Effective mass along ∇y from the ground state's density, in a base-centred orthorhombic lattice with space group Ama2

In the infinite continuum, H = −∇² + (∇²√ρ)/√ρ has ground state √ρ, where

ρ = 1 − 0.4 C₁ − 0.35 C₂ + 0.3 C₃
C₁ = cos y cos z
C₂ = cos y sin z
C₃ = sin x sin y cos z

The coordinates are the phases of the reciprocal basis vectors, in which ∇² = ∂x² + 1.5∂y² + 0.5∂z². For small k along ∇y the lowest band is φ|k|². Bound φ = m/m*, which is also a mean-field condensate's superfluid fraction at this density.

Bounds are rounded outwards (lower ones down, upper ones up). Percentages come from the printed numbers.

For periodic u, the state √ρ exp(iκ(y + u)) has energy κ²J, where J = ⟨ρ|∇(y + u)|²⟩ is a mean over the cell. The best u is exact to order κ², so φ = min J/1.5. Subdividing the cell proves 0.41 ≤ ρ ≤ 1.59, so φ ≥ 0.41. By Cauchy–Schwarz, any conserved current also gives a lower bound. A uniform one gives φ ≥ 1/⟨1/ρ⟩ ≥ 0.90, and straight streamlines (Leggett) the mean of each line's harmonic mean, φ ≥ 0.91. At fixed y, ρ averages to 1, so no u(y) improves on φ ≤ 1.

Any u has a residual r = ∇·ρ∇(y + u), and correcting it would lower J by exactly ⟨r (−∇·ρ∇)⁻¹ r⟩. Replacing ρ there by its extremes puts the minimum between J − R/0.41 and J − R/1.59, where R = ⟨r (−∇²)⁻¹ r⟩. These 14 waves are needed, with −∇²f = tf:

wave | t | mean square
f₁ = sin y sin z | 2 | 1/4
f₂ = sin y cos z | 2 | 1/4
f₃ = sin x cos y cos z | 3 | 1/8
f₄ = sin x | 1 | 1/2
f₅ = sin x sin 2z | 3 | 1/4
f₆ = sin x cos 2z | 3 | 1/4
f₇ = sin 2y | 6 | 1/2
f₈ = sin x cos 2y | 7 | 1/4
f₉ = sin 2y sin 2z | 8 | 1/4
f₁₀ = sin 2y cos 2z | 8 | 1/4
f₁₁ = sin x cos 2y sin 2z | 9 | 1/8
f₁₂ = sin x cos 2y cos 2z | 9 | 1/8
f₁₃ = cos 2x sin 2y | 10 | 1/4
f₁₄ = cos 2x sin 2y cos 2z | 12 | 1/8

∇y·∇C₁ = −1.5 f₂, ∇y·∇C₂ = −1.5 f₁ and ∇y·∇C₃ = 1.5 f₃. So u = 0 has r = 0.525 f₁ + 0.6 f₂ + 0.45 f₃ and R = 0.525²×(1/4)/2 + 0.6²×(1/4)/2 + 0.45²×(1/8)/3 ≈ 0.08789, giving 0.857 ≤ φ ≤ 0.964, which gains nothing from below. Next vary u in f₁, f₂ and f₃.

−∇·(C₁∇f₁) = f₉
−∇·(C₂∇f₁) = (3/4) f₇ − f₁₀
−∇·(C₃∇f₁) = (1/4) f₅ − f₁₁
−∇·(C₁∇f₂) = (3/4) f₇ + f₁₀
−∇·(C₂∇f₂) = f₉
−∇·(C₃∇f₂) = (1/4) f₆ − (3/4) f₈ − f₁₂
−∇·(C₁∇f₃) = (1/4) f₄ + (1/2) f₆ + f₈ + (5/4) f₁₂
−∇·(C₂∇f₃) = (1/2) f₅ + (5/4) f₁₁
−∇·(C₃∇f₃) = (3/8) f₇ + (1/2) f₁₀ − (5/8) f₁₃ − (3/4) f₁₄

With coefficients c₁, c₂ and c₃, J = 1.5 − 0.2625 c₁ − 0.3 c₂ − 0.1125 c₃ + 0.5 c₁² + 0.5 c₂² + 0.375 c₃². Near its minimum, u = 0.26 f₁ + 0.3 f₂ + 0.15 f₃ has J ≈ 1.41211 and
r = 0.005 f₁ + 0.015 f₄ + 0.00675 f₅ + 0.0075 f₆ + 0.141375 f₇ + 0.1275 f₈ + 0.209 f₉ + 0.0065 f₁₀ + 0.143625 f₁₁ + 0.165 f₁₂ + 0.028125 f₁₃ + 0.03375 f₁₄.
Then R ≈ 0.00443 (its largest parts being 38% from f₇, 31% from f₉ and 13% from f₈), so 0.9342 ≤ φ ≤ 0.9396. The best u has the symmetry of ∇y·∇ρ, and all such waves up to a cutoff give:

symmetrized waves in u | J/1.5 ≤ | φ ≥ | φ ≤ | width/(1 − φ) | time
7 with t ≤ 3 | 0.9414 | 0.9342 | 0.9395 | 8.6% | 1 ms
17 with t ≤ 8 | 0.9388 | 0.9371 | 0.9384 | 2.1% | 1 ms
46 with t ≤ 15 | 0.93809 | 0.93793 | 0.93805 | 0.19% | 2 ms
104 with t ≤ 27 | 0.9380181 | 0.9380072 | 0.9380153 | 0.013% | 3 ms
231 with t ≤ 50 | 0.93801299 | 0.93801259 | 0.93801289 | 0.00048% | 8 ms

So 1.06608343 ≤ m*/m ≤ 1.06608378. Second order in ρ − 1 gives 1 − 0.08789/1.5, which is provably too high, by about 5.5% of 1 − φ. Along ∇x, φ lies in [0.9960, 0.9961], so that direction is lighter. Along ∇z, φ lies in [0.9797, 0.9798], so that direction is lighter.

Changing the modulation gives:

ρ | second order | certified φ
1 − 0.2 C₁ − 0.175 C₂ + 0.15 C₃ | 0.9854 | [0.9851, 0.9852]
1 − 0.35 C₂ + 0.3 C₃ | 0.9714 | [0.9707, 0.9708]
1 − 0.4 C₁ + 0.3 C₃ | 0.9644 | [0.9630, 0.9631]
1 − 0.4 C₁ − 0.35 C₂ | 0.9470 | [0.9444, 0.9445]